A Landau-level droplet of 16 bosons at L = 4 with contact repulsion: bounds from pair numbers

16 bosons in the plane are restricted to one Landau level, with orbitals of angular momentum 0, 1, 2, … and total angular momentum L = 4, which leaves 5 states. A pair of relative angular momentum m (even) has the energy V_m = 1 at m = 0 and 0 beyond. Bound the least interaction energy E.

After allowing for any numerical error, bounds are rounded outwards (lower ones down, upper ones up).

The energy is Σ V_m n_m, where n_m ≥ 0 is the mean number of pairs with that m, so conditions on the n_m bound it from below. The m of the 120 pairs sum to 16/2 times the part of L that isn't in the centre of mass, so Σ m n_m ≤ 16·4/2 = 32, a mean m ≤ 4/15. The optimum, on the convex hull of V_m, is n₀ = 104 and n₂ = 16, with V₀ = 1 and V₂ = 0, so E ≥ 104·1 + 16·0 → 104.00.

The guiding-centre structure factor at wave number √x is a mean square. Averaged over directions, that says S(x) = 8 exp(x/2) + Σ n_m L_m(x) ≥ 0, with Laguerre's L_m. That optimum satisfies this at all 19 points tried, so nothing is gained.

From above, the best single configuration, in the orbitals 0¹⁴ 2² (exponents are occupations), has n₀, n₂, n₄ ≈ 105.38, 14.25, 0.38 and, from all its unrounded n_m, E ≤ 105.38. Diagonalization gives 104.00, 16.00, 0 and E ≤ 104.01. So the pair bound is already sharp, to within 10⁻⁶ before rounding.

For L = 1 to 6, the best of these methods, rerun at each L, put E in [120.00, 120.01], [112.00, 112.01], [108.00, 108.01], [104.00, 104.01], [100.00, 100.01], [96.00, 96.01]. So it falls strictly on reaching L = 2, 3, 4, 5 and 6, where the lowest state can't be a centre-of-mass excitation.